Quantum bond vibrations in a C₁₄H₁₀⁻ skeleton with two five-membered rings and one six-membered ring

In a Su–Schrieffer–Heeger model without Coulomb terms, 15 π electrons in all, each of spin ½, move on 14 carbon atoms, bonded along 1–2–3–4–5–6–1, 3–9–8–7–4, 8–10–11–12–13–14–10. The one-electron matrix h has −t on each of the 16 bonds, and each t is the coordinate of its own untruncated oscillator, with the potential (t − 1)²/κ and the quantum ω. In units of an unstrained bond's hopping, κ = 0.6 and ω = 0.1. Enclose the ground energy E, counted from the free oscillators' zero-point energy.

Bounds are rounded outwards (lower ones down, upper ones up), and both terms of a bond's energy are rounded so as to lower it. The tables' gaps come from the printed numbers.

At t = 1, det(x + h) = (x − 1)(x² + x − 1)(x⁴ + 2x³ − 2x² − 3x + 1)(x⁷ − 2x⁶ − 8x⁵ + 14x⁴ + 19x³ − 24x² − 15x + 7). The occupied Hückel levels are −2.421, −2.081, −1.561, −1.194, −1.000, −0.618, −0.341, −0.295, the last singly, which before rounding give −18.726. A Lewis structure that doubles 1–2, 3–9, 4–7, 5–6, 8–10, 11–12, at t = 1.6, gives E ≤ −6·2.6 = −15.6.

At any geometry the electrons' energy is at least −tr|X| + μ, with X = h − μ, and tr|X| ≤ tr(A + XA⁻¹X)/2 for every matrix A > 0. That is quadratic in the t's, so H lies above a set of softened harmonic oscillators. For μ = 0 and a diagonal A, each atom adds −A/2. A bond gains −ct², with c the mean of 1/A on its two atoms, and its ground energy is −c/(1 − κc) + (ω/2)(√(1 − κc) − 1).
A = 2.1, as in McClelland's bound, gives E ≥ −14·1.05 − 16(0.6667 + 0.0078) = −25.492. Better, take A = 2 on the ten atoms with two bonds and 2.4 on the four atoms with three bonds:
six bonds of type 2–2: c = 1/2, 1 − κc = 7/10, energy −0.7143 − 0.0082
eight bonds of type 2–3: c = 11/24, 1 − κc = 29/40, energy −0.6322 − 0.0075
two bonds of type 3–3: c = 5/12, 1 − κc = 3/4, energy −0.5556 − 0.0067
So E ≥ −(10·2 + 4·2.4)/2 − 6·0.7225 − 8·0.6397 − 2·0.5623 = −25.3772.

From above, relaxing the bonds to t = 1 + κp, with p the bond order, moves the levels to −3.22, −2.84, −2.15, −1.62, −1.32, −0.87, −0.53, −0.37, at an elastic cost of 3.367. From the unrounded levels, that determinant gives E ≤ −22.084, and mixing in states with one phonon and one electron–hole pair gives E ≤ −22.136 (30 ms). The tables give upper minus lower bound relative to the upper bound's gain over Hückel, here 3.410. The choice A = |X|, with μ at the Fermi level, makes the inequality exact at one geometry, but here μ lies on the half-filled level, so |X| is singular. The first two rows are worked above, and the last bound is a separate certificate with a full matrix A.
A | E ≥ | gap
a number | −25.492 | 98%
by number of bonds | −25.3772 | 95%
optimized (30 ms) | −22.570 | 13%

The optimized A leaves frequencies of 0.31, 0.36, 0.43, 0.48, 0.52, 0.58, 0.59, 0.69, 0.70, 0.74, 0.75, 0.80, 0.82, 0.82, 0.84, 0.86 times ω. Against the determinant it loses 0.486, 41% of that in the potential's minimum and 59% in zero-point energy, while the phonon admixture gains 0.052. Uncertified:
bonds | relaxed t | mean t in the lower bound
1–2, 5–6 | 1.38 | 1.42
1–6 | 1.40 | 1.36
2–3, 4–5 | 1.37 | 1.34
3–4 | 1.31 | 1.28
3–9, 4–7 | 1.28 | 1.33
7–8, 8–9, 12–13 | 1.38 | 1.35
8–10 | 1.19 | 1.24
10–11, 10–14 | 1.37 | 1.33
11–12, 13–14 | 1.39 | 1.41

one change | range of relaxed t | E ≥, optimized A | E ≤ | gap
ω = 0.03 | as above | −22.351 | −22.101 | 7.4%
ω = 0.3 | as above | −23.056 | −22.221 | 24%
ω = 0.5 | as above | −23.459 | −22.291 | 33%
ω = 1 | as above | −24.334 | −22.430 | 51%
κ = 0.1 | 1.04 to 1.07 | −19.427 | −19.296 | 23%
κ = 0.2 | 1.07 to 1.13 | −20.070 | −19.865 | 18%
κ = 0.3 | 1.10 to 1.20 | −20.702 | −20.433 | 16%
κ = 1.2 | 1.49 to 1.98 | −26.290 | −25.581 | 10%
κ = 1.5 | 1.61 to 2.25 | −28.163 | −27.322 | 9.8%